Completing the square for a sextic double well

(a) A particle on the line has H = −d²/dx² + V with V = 9x⁶ − x⁴ − x³ − x²/2 (ħ²/2m = 1). E₀ is its lowest energy. Bound E₀ from below by factorizing H, and from above by a trial state.
(b) As in (a), with V = 9x⁶ − x⁴ − x³ − 4x².
(c) As in (a), with V = 9x⁶ − x⁴ − x³ − 9x².

Bounds are rounded outwards (lower ones down, upper ones up). Gaps, and the percentages by which bounds miss, come from the rounded numbers as printed.

(a) For real W(x), integrating ‖ψ′ + Wψ‖² by parts gives H = A†A + U, with A = d/dx + W and U = V + W′ − W². As A†A ≥ 0, E₀ ≥ inf U, and a number lies under U if the difference can be written with no negative term.

With W = ax, U = 9x⁶ − x⁴ − x³ − (a² + 1/2)x² + a, and inf U is largest near a = 1.31. For W = x,
  W′ = 1 and W² = x²
  U = 9x⁶ − x⁴ − x³ − 3x²/2 + 1
  U − 1/2 = 9x⁶ − x⁴ − x³ − 3x²/2 + 1/2 = (x + 1/2)²[9(x² − x/2 − 1/20)² + (22/5)(x − 9/16)² + 19/9600] + (7/48)(x − 1)² ≥ 0
so E₀ ≥ 1/2 = 0.5.

With W = bx³ + ax, U = (9 − b²)x⁶ − (2ab + 1)x⁴ − x³ + (−a² + 3b − 1/2)x² + a, and inf U is largest near a = 1.52 and b = 1.75. For W = 7x³/4 + 3x/2,
  W′ = 21x²/4 + 3/2 and W² = 49x⁶/16 + 21x⁴/4 + 9x²/4
  U = 95x⁶/16 − 25x⁴/4 − x³ + 5x²/2 + 3/2
  U − 3/2 = 95x⁶/16 − 25x⁴/4 − x³ + 5x²/2 = (95/16)x²(x² − 3/5)² + (7/8)x²(x − 4/7)² + 43x²/560 ≥ 0
so E₀ ≥ 3/2 = 1.5.

Upper bound. The mean energy of any trial state is at least E₀. Take ψ = φ = e^(−3x²/2), so that ψ′/φ = −3x. Averaging over the normalized φ², x is Gaussian with mean 0 and variance 1/6, so ⟨x²⟩ = 1/6, ⟨x³⟩ = 0, ⟨x⁴⟩ = 1/12 and ⟨x⁶⟩ = 5/72. Then
  kinetic = ⟨9x²⟩ = 3/2
  potential = ⟨9x⁶ − x⁴ − x³ − x²/2⟩ = 5/8 − 1/12 − 1/12 = 11/24
and E₀ ≤ 3/2 + 11/24 = 47/24 < 1.96.

So 1.50 ≤ E₀ ≤ 1.96, a gap of 23% of the zero-point energy (1.97). Numerically (uncertified) E₀ ≈ 1.798. On the same scale the lower bounds 0.50 and 1.50 miss it by 66% and 15%, and the upper by 8.2%. In the numerical state, and for the last W, ⟨A†A⟩ makes up 10% of E₀ − 3/2 and ⟨U − 3/2⟩ the other 90%.

(b) With W = ax³, U = (9 − a²)x⁶ − x⁴ − x³ + (3a − 4)x², and inf U is largest near a = 1.46. For W = 2x³,
  W′ = 6x² and W² = 4x⁶
  U = 5x⁶ − x⁴ − x³ + 2x²
  U = x²(x − 1/2)²[5(x + 1/2)² + 73/50] + (1/25)x²(x + 23/4)² ≥ 0
so E₀ ≥ 0.

With W = bx³ + ax, U = (9 − b²)x⁶ − (2ab + 1)x⁴ − x³ + (−a² + 3b − 4)x² + a, and inf U is largest near a = 0.795 and b = 2.25. For W = 57x³/25 + 4x/5,
  W′ = 171x²/25 + 4/5 and W² = 3249x⁶/625 + 456x⁴/125 + 16x²/25
  U = 2376x⁶/625 − 581x⁴/125 − x³ + 11x²/5 + 4/5
  U − 31/40 = (x − 5/6)²[(2376/625)x²(x + 5/6)² + (79/125)(x + 10/237)² + 3101/263070] + (5/1332)(x − 31/15)² ≥ 0
so E₀ ≥ 31/40 > 0.77.

Upper bound. Take ψ = φ = e^(−3x²/2), so that ψ′/φ = −3x. Averaging over the normalized φ², x is Gaussian with mean 0 and variance 1/6, so ⟨x²⟩ = 1/6, ⟨x³⟩ = 0, ⟨x⁴⟩ = 1/12 and ⟨x⁶⟩ = 5/72. Then
  kinetic = ⟨9x²⟩ = 3/2
  potential = ⟨9x⁶ − x⁴ − x³ − 4x²⟩ = 5/8 − 1/12 − 2/3 = −1/8
and E₀ ≤ 3/2 − 1/8 = 11/8 < 1.38.

So 0.77 ≤ E₀ ≤ 1.38, a gap of 24% of the zero-point energy (2.57). Numerically (uncertified) E₀ ≈ 1.080. On the same scale the lower bounds 0.00 and 0.77 miss it by 42% and 12%, and the upper by 12%. In the numerical state, and for the last W, ⟨A†A⟩ makes up 8% of E₀ − 31/40 and ⟨U − 31/40⟩ the other 92%.

(c) With W = ax³, U = (9 − a²)x⁶ − x⁴ − x³ + (3a − 9)x², and inf U is largest near a = 2.58. For W = 12x³/5,
  W′ = 36x²/5 and W² = 144x⁶/25
  U = 81x⁶/25 − x⁴ − x³ − 9x²/5
  U + 4/3 = 81x⁶/25 − x⁴ − x³ − 9x²/5 + 4/3 = (x − 5/6)²[(81/25)x²(x + 5/6)² + (7/2)(x + 29/42)² + 473/5040] + (1/2)(x − 181/432)² + 8063/373248 ≥ 0
so E₀ ≥ −4/3 > −1.334.

With W = bx³ + ax, U = (9 − b²)x⁶ − (2ab + 1)x⁴ − x³ + (−a² + 3b − 9)x² + a, and inf U is largest near a = −0.372 and b = 3.00. For W = 3x³ − x/3,
  W′ = 9x² − 1/3 and W² = 9x⁶ − 2x⁴ + x²/9
  U = x⁴ − x³ − x²/9 − 1/3
  U + 13/25 = x⁴ − x³ − x²/9 + 14/75 = (x² − x/2 − 1/4)² + (5/36)(x − 9/10)² + 7/600 ≥ 0
so E₀ ≥ −13/25 = −0.52.

With W = kx³ + bx + a, U = (9 − k²)x⁶ − (2bk + 1)x⁴ − (2ak + 1)x³ + (−b² + 3k − 9)x² − 2abx + b − a², and inf U is largest near a = −0.180, b = −0.171 and k = 3.00. For W = 3x³ − 7x/40 − 9/50,
  W′ = 9x² − 7/40 and W² = 9x⁶ − 21x⁴/20 − 27x³/25 + 49x²/1600 + 63x/1000 + 81/2500
  U = x⁴/20 + 2x³/25 − 49x²/1600 − 63x/1000 − 1037/5000
  U + 117/500 = (1/20)(x² + 4x/5 − 7/10)² + (7/1200)(x − 3/5)² + 37x²/24000 ≥ 0
so E₀ ≥ −117/500 = −0.234.

Upper bound. Take ψ = φ = e^(−3x²/2), so that ψ′/φ = −3x. Averaging over the normalized φ², x is Gaussian with mean 0 and variance 1/6, so ⟨x²⟩ = 1/6, ⟨x³⟩ = 0, ⟨x⁴⟩ = 1/12 and ⟨x⁶⟩ = 5/72. Then
  kinetic = ⟨9x²⟩ = 3/2
  potential = ⟨9x⁶ − x⁴ − x³ − 9x²⟩ = 5/8 − 1/12 − 3/2 = −23/24
and E₀ ≤ 3/2 − 23/24 = 13/24 < 0.542.

So −0.234 ≤ E₀ ≤ 0.542, a gap of 19% of the zero-point energy (4.12). Numerically (uncertified) E₀ ≈ −0.2084. On the same scale the lower bounds −1.334, −0.520 and −0.234 miss it by 27%, 7.6% and 0.62%, and the upper by 18%. In the numerical state, and for the last W, ⟨A†A⟩ makes up under 1% of E₀ + 117/500 and ⟨U + 117/500⟩ the rest.